Handy–Bessis bounds for the potential 0.5x⁴ − 6x on x > 0

A particle is held in x > 0 by a hard wall, where ψ = 0. It has H = p² + V, with V = 0.5x⁴ − 6x and ħ = 2m = 1. Bound the lowest level, E₀.

Bounds, including derived ones, are rounded outwards (lower ones down, upper ones up). Widths and widening factors come from the printed numbers.

The lowest state has no node, so μₜ = ∫xᵗψ dx are the moments of a positive measure. For a test function h, (H − E)h = R with
  R = −h″ + (0.5x⁴ − 6x − E)h.
At E = E₀, ∫Rψ dx = −σh(0), where σ = |ψ′| at x = 0. Taking h = xᵗ gives
  0.5μₜ₊₄ − 6μₜ₊₁ − Eμₜ − t(t − 1)μₜ₋₂ + σδₜ₀ = 0
With μ₀ = 1, in terms of E, μ₁, μ₂, μ₃ and μ₄,
  σ = E + 6μ₁ − 0.5μ₄
  μ₅ = 2Eμ₁ + 12μ₂
  μ₆ = 4 + 2Eμ₂ + 12μ₃
  μ₇ = 12μ₁ + 2Eμ₃ + 12μ₄

Their Hankel matrix must be positive, also when weighted by x. For instance,
  μ₃μ₅ − μ₄² = 2Eμ₁μ₃ + 12μ₂μ₃ − μ₄² ≥ 0
  μ₄μ₆ − μ₅² = 4μ₄ − 4E²μ₁² − 48Eμ₁μ₂ − 144μ₂² + 2Eμ₂μ₄ + 12μ₃μ₄ ≥ 0
Where that fails, some h has R > 0 and is not negative at a wall, which the integral above forbids at E₀. At E = −5.5,
  h = x⁴ − 30x² + 64x + 0.3
  h″ = 12x² − 60
  R = 0.5x⁸ − 15x⁶ + 26x⁵ + 5.65x⁴ + 180x³ − 561x² + 350.2x + 61.65
R is positive for x > 0, with minimum 0.19 at x ≈ 1.50. As h > 0 too, the local energy E + R/h exceeds E, and E₀ > −5.5 (Barta).
At E = −3.3,
  h = x⁶ − 8x⁵ + 20x⁴ − 11x³ − 12x² + 0.7x + 0.1
  h″ = 30x⁴ − 160x³ + 240x² − 66x − 24
  R = 0.5x¹⁰ − 4x⁹ + 10x⁸ − 11.5x⁷ + 45.3x⁶ − 146.05x⁵ + 102.05x⁴ + 195.7x³ − 283.8x² + 67.71x + 24.33
R is positive for x > 0, with minimum 0.10 at x ≈ 0.952. Here h(0) = 0.1, and h changes sign at x ≈ 0.118 and 2.63. Kept only where h < 0, so that hR < 0, the test function is a trial state of energy below E, so E₀ < −3.3.
The table has the best bounds found as more moments are used, each with an exactly checked h. Diagonalization guides the search for E. The interval's width is relative to the first excitation energy, E₁ − E₀ ≈ 5.42.

moments up to | matrix size | E₀ | width | seconds
x⁴ | 3 | ≥ −6.5 | — | 0.03
x⁶ | 4 | ≥ −6.5 | — | 0.04
x⁸ | 5 | ≥ −5.1 | — | 0.05
x¹⁰ | 6 | [−4.7, −3.49] | 0.22 | 0.05
x¹² | 7 | [−4.07, −3.56] | 0.094 | 0.05
x¹⁴ | 8 | [−4.06, −3.937] | 0.023 | 0.07
x¹⁶ | 9 | [−3.970, −3.938] | 0.0059 | 0.08
x²⁰ | 11 | [−3.96342, −3.9617] | 3.2×10⁻⁴ | 0.1
x²⁴ | 13 | [−3.963135, −3.96305] | 1.6×10⁻⁵ | 0.2
x²⁸ | 15 | [−3.9631203, −3.9631170] | 6.1×10⁻⁷ | 0.2
x³² | 17 | [−3.96311957, −3.96311943] | 2.6×10⁻⁸ | 0.3

With moments up to x¹²: leaving out the matrix weighted by x widens the interval to [−4.6, −3.4], by a factor of 2.4. Any positive factor may multiply both the measure and the test function, which changes the recursion. With moments up to x¹², and factors scaled to the diagonalized state's size:

factor | E₀ | width
exp(−0.5x) | [−4.18, −3.78] | 0.074
exp(−x) | [−4.27, −3.85] | 0.077
exp(−3x) | [−4.18, −3.56] | 0.11
exp(−0.15x²) | [−4.11, −3.86] | 0.046
exp(−0.4x²) | [−4.04, −3.926] | 0.021
exp(−x²) | [−4.03, −3.951] | 0.015

With the factor exp(−x²),
  R = −h″ + 4xh′ + (0.5x⁴ − 4x² − 6x + 2 − E)h
  0.5μₜ₊₄ − 4μₜ₊₂ − 6μₜ₊₁ + [2(2t + 1) − E]μₜ − t(t − 1)μₜ₋₂ + σδₜ₀ = 0
At E = −4.1,
  h = x⁶ + 20x⁵ − 25x⁴ + 38x³ − 5x² + 14x + 0.4
  h′ = 6x⁵ + 100x⁴ − 100x³ + 114x² − 10x + 14
  h″ = 30x⁴ + 400x³ − 300x² + 228x − 10
  R = 0.5x¹⁰ + 10x⁹ − 16.5x⁸ − 67x⁷ + 7.6x⁶ + 527x⁵ − 790.3x⁴ + 261.8x³ + 143.9x² − 89x + 12.44
R is positive for x > 0, with minimum 0.42 at x ≈ 1.01. Also h > 0, so E₀ > −4.1.
At E = −3.947,
  h = x⁸ − 5.5x⁷ + 11x⁶ − 14.3x⁵ + 7.3x⁴ − 6.5x³ − 0.27x² − 3.09x + 0.004
  h′ = 8x⁷ − 38.5x⁶ + 66x⁵ − 71.5x⁴ + 29.2x³ − 19.5x² − 0.54x − 3.09
  h″ = 56x⁶ − 231x⁵ + 330x⁴ − 286x³ + 87.6x² − 39x − 0.54
  R = 0.5x¹² − 2.75x¹¹ + 1.5x¹⁰ + 8.85x⁹ + 30.597x⁸ − 198.7585x⁷ + 329.882x⁶ − 159.3871x⁵ − 129.7049x⁴ + 183.3245x³ − 72.84169x² + 8.23977x + 0.563788
R is positive for x > 0, with minimum 0.015 at x ≈ 1.01. Here h(0) = 0.004, and h changes sign at x ≈ 0.00129 and 3.35, so E₀ < −3.947.

moments up to | E₀ with this factor | width | seconds
x⁴ | ≥ −19.1 | — | 0.03
x⁶ | ≥ −9.6 | — | 0.04
x⁸ | [−5.1, −1.1] | 0.74 | 0.05
x¹⁰ | [−4.05, −3.52] | 0.098 | 0.05
x¹² | [−4.03, −3.951] | 0.015 | 0.06
x¹⁴ | [−3.970, −3.9583] | 0.0022 | 0.07
x¹⁶ | [−3.96338, −3.9617] | 3.1×10⁻⁴ | 0.09
x²⁰ | [−3.963132, −3.963104] | 5.2×10⁻⁶ | 0.1
x²⁴ | [−3.96311996, −3.96311947] | 9.0×10⁻⁸ | 0.2

Together, these bounds put E₀ in [−3.96311957, −3.96311947].

Let E* be the lowest level for V = 0.5x⁴ − 3x. With test functions exp(−x²) h,
  R = −h″ + 4xh′ + (0.5x⁴ − 4x² − 3x + 2 − E)h
  0.5μₜ₊₄ − 4μₜ₊₂ − 3μₜ₊₁ + [2(2t + 1) − E]μₜ − t(t − 1)μₜ₋₂ + σδₜ₀ = 0
  σ = −2 + E + 3μ₁ + 4μ₂ − 0.5μ₄
  μ₅ = −12μ₁ + 2Eμ₁ + 6μ₂ + 8μ₃
  μ₆ = 4 − 20μ₂ + 2Eμ₂ + 6μ₃ + 8μ₄
At E = −0.28,
  h = x⁶ + 200x⁵ − 100x⁴ + 600x³ − 30x² + 580x + 1
  h′ = 6x⁵ + 1000x⁴ − 400x³ + 1800x² − 60x + 580
  h″ = 30x⁴ + 4000x³ − 1200x² + 3600x − 60
  R = 0.5x¹⁰ + 100x⁹ − 54x⁸ − 503x⁷ − 188.72x⁶ + 2646x⁵ − 3537.5x⁴ + 2338x³ − 852.4x² + 39.4x + 62.28
R is positive for x > 0, with minimum 6.6 at x ≈ 0.677. Also h > 0, so E* > −0.28.
At E = 0,
  h = x⁶ − 4x⁵ + 3x⁴ − 4x³ − 0.7x² − 3.52x + 0.01
  h′ = 6x⁵ − 20x⁴ + 12x³ − 12x² − 1.4x − 3.52
  h″ = 30x⁴ − 80x³ + 36x² − 24x − 1.4
  R = 0.5x¹⁰ − 2x⁹ − 2.5x⁸ + 11x⁷ + 25.65x⁶ − 82.76x⁵ + 38.805x⁴ + 40.18x³ − 32.48x² + 2.85x + 1.42
R is positive for x > 0, with minimum 0.031 at x ≈ 1.24. Here h(0) = 0.01, and h changes sign at x ≈ 0.00284 and 3.51, so E* < 0.
Moments up to x²⁴ put E* in [−0.19776679, −0.19776668], and E* − E₀ in [3.76535268, 3.76535289].